Casimir inequalities for the spin-1 Heisenberg twisted AB₂ chain

Each cell n ∈ ℤ has spins aₙ, bₙ and cₙ of length 1 (ħ = 1), and

H = Σₙ [2 (aₙ·bₙ + cₙ·aₙ₊₁) + aₙ·cₙ + bₙ·aₙ₊₁].

Bound the ground-state energy per cell, e, in exact rationals by adding angular momenta.

Bounds and percentage ranges are rounded outwards (lower ends down, upper ends up). The gap and percentages come from the printed bounds.

Averaged over n, let x = ⟨aₙ·bₙ + cₙ·aₙ₊₁⟩/2 and y = ⟨aₙ·cₙ + bₙ·aₙ₊₁⟩/2, so that e = 4x + 2y. A block here is two groups of spins, with one coupling inside each and one between them. The pairs in a group of total length A add up to [A(A + 1) − Σs(s + 1)]/2, and groups of lengths A ≥ B have a scalar product in [−B(A + 1), AB]. A block's lowest level, averaged over its images under the lattice's symmetries, is a linear inequality on the means, and a linear program combines these.

Single bonds give x ≥ −2 and y ≥ −2, so e ≥ −8 − 4 = −12.

Blocks of three spins:
- a₂·(c₁ + b₂) ≥ −1×(2 + 1), so x ≥ −3/2 (the last optimum had −2).
- a₁·(b₁ + c₁) ≥ −1×(2 + 1), so x + y ≥ −3 (was −4).
Then e = 2x + 2(x + y) ≥ −3 − 6 = −9. An optimal point is x = −3/2, y = −3/2.

Blocks of four spins:
- a₂·(b₁ + c₁ + b₂) ≥ −1×(3 + 1), so 2x + y ≥ −4 (was −9/2).
Then e = 2(2x + y) ≥ −8. An optimal point is x = −4/3, y = −4/3. Such blocks of five or six gain nothing in x and y alone.

All two-group blocks of up to six among seven consecutive spins (ordered a₁, b₁, c₁, a₂, …), with 12 unknowns, stay at −8.

From above, take products of blocks in which two groups at full length are coupled to their least total spin. The projection theorem gives the moments, and a bond between blocks has their product. Periods of 1, 2 and 3 cells were searched.
- Single spins, repeated every cell: point a₁ up and b₁, c₁ down. Then x = −1 and y = −1, so e ≤ −6.
- Pairs: nothing lower was found.
- Up to five spins, repeated every cell: couple c₁ + b₂ (spin 2) with a₂ to total spin 1, pointing up, so that, for example, ⟨c₁·a₂⟩ = −3/2, ⟨cᶻ₁⟩ = 3/4 and ⟨aᶻ₂⟩ = −1/2. Then x = −3/2 and y = −3/8, so e ≤ −27/4 = −6.75.

Numerically, locally translation-invariant density matrices on 7 spins certify e ≥ −7.585 (0.5 s for the best cluster tried), and a matrix-product state of bond dimension 32 certifies e ≤ −7.517 (0.8 s). The gap between the rational bounds −8 and −27/4 is 1.25, about 17% of |e| ≈ 7.517. By the numerical bounds, the rational lower bound's own error is 33 to 39% of that gap.

The matrix-product state has x = −1.372 and y = −1.015 (uncertified).

With coupling J on the y bonds, e = 4x + 2Jy. Other blocks then matter too:
- a₂·(b₁ + c₁ + b₂ + c₂) ≥ −1×(4 + 1), so x + y ≥ −5/2.
- a₂·(b₁ + c₂) ≥ −1×(2 + 1), so y ≥ −3/2.

J | optimal x, y | e ≥
0 to 2 | −3/2, −1 | −6 − 2J
2 to 8 | −1, −3/2 | −4 − 3J